A ring of 16 squares around 1/10 of a flux quantum

· · A B · ·
C D E F G H
I ○ ○ J K L
M N O P · ·

A flux f = 1/10 threads the hole ○, and the lettered unit squares are field-free, with Neumann walls. Bound the lowest eigenvalue λ₁ of the continuum magnetic Laplacian.

Bounds, including those on the difference between two levels, are rounded outwards (lower ones down, upper ones up). Gaps and that difference come from the printed bounds.

For an upper bound, let ψ have constant modulus, and let its phase change only across the strips from the hole to the outside: D, I, N and O of length 1; AE of length 2; JKL of length 3. They add like resistors, to Σ1/length = 29/6, so λ₁ ≤ (π/5)²/(16×29/6) ≤ 0.00511.

From below, split ψ into its means on the squares and a remainder, which costs at least π². That gives 1/λ₁ ≤ 1/a + 1/π², where a is the lowest level of the squares' graph Laplacian, with the phase π/5 on MN. Less 0.00258, that matrix has these Gaussian pivots:

square | neighbours | diagonal | pivot
A | B E | 1.99742 | 1.997
B | A F | 1.99742 | 1.497
C | D I | 1.99742 | 1.997
D | C E | 1.99742 | 1.497
E | A D F | 2.99742 | 1.661
F | B E G J | 3.99742 | 2.257
G | F H K | 2.99742 | 2.554
H | G L | 1.99742 | 1.606
I | C M | 1.99742 | 1.223
J | F K P | 2.99742 | 2.442
K | G J L | 2.99742 | 1.896
L | H K | 1.99742 | 0.476
M | I N | 1.99742 | 1.146
N | M O | 1.99742 | 1.125
O | N P | 1.99742 | 1.108
P | J O | 1.99742 | 0.00010

All 16 are positive, so a > 0.00258 and λ₁ ≥ 0.00257. On Crouzeix–Raviart triangles of diameter h:

h | edges | Liu's bound | linear Ritz | gap/Ritz | time
1 | 109 | 0.00285 | 0.00363 | 21% | 20 ms
1/2 | 410 | 0.00305 | 0.00336 | 9.2% | 40 ms
1/4 | 1588 | 0.00313 | 0.00326 | 4.0% | 70 ms
1/8 | 6248 | 0.003170 | 0.003219 | 1.5% | 0.3 s

Given Liu's bound on a higher level, Lehmann–Goerisch with quartic elements encloses two.

f | graph bound | given | λ₁ | λ₂ | strips' bound
1/12 | 0.00178 | λ₃ ≥ 0.448 | 0.002222 to 0.002223 | 0.2369 to 0.2370 | π²/2784 ≤ 0.00355
1/10 | 0.00257 | λ₃ ≥ 0.451 | 0.003193 to 0.003194 | 0.2336 to 0.2337 | 3π²/5800 ≤ 0.00511
1/6 | 0.00709 | λ₃ ≥ 0.463 | 0.008769 to 0.008770 | 0.2166 to 0.2168 | π²/696 ≤ 0.0142
1/4 | 0.0154 | λ₃ ≥ 0.481 | 0.01921 to 0.01922 | 0.1904 to 0.1905 | 3π²/928 ≤ 0.0320
1/3 | 0.0262 | λ₃ ≥ 0.497 | 0.03249 to 0.03251 | 0.1635 to 0.1636 | π²/174 ≤ 0.0568
5/12 | 0.0369 | λ₃ ≥ 0.507 | 0.04584 to 0.04585 | 0.1412 to 0.1413 | 25π²/2784 ≤ 0.0887
1/2 | 0.0422 | λ₃ ≥ 0.51 | 0.05233 to 0.05234 | 0.1316 to 0.1317 | 3π²/232 ≤ 0.128

At f = 1/2 they avoid crossing by 0.0792 to 0.0794, and the lower quartic state has these probabilities, in percent and uncertified:

   ·    ·  8.2  9.0    ·    ·
 1.9  4.1  7.2  8.9 10.3 11.3
 0.5    ○    ○  7.9  9.9 11.2
<0.1  0.8  3.0  5.8    ·    ·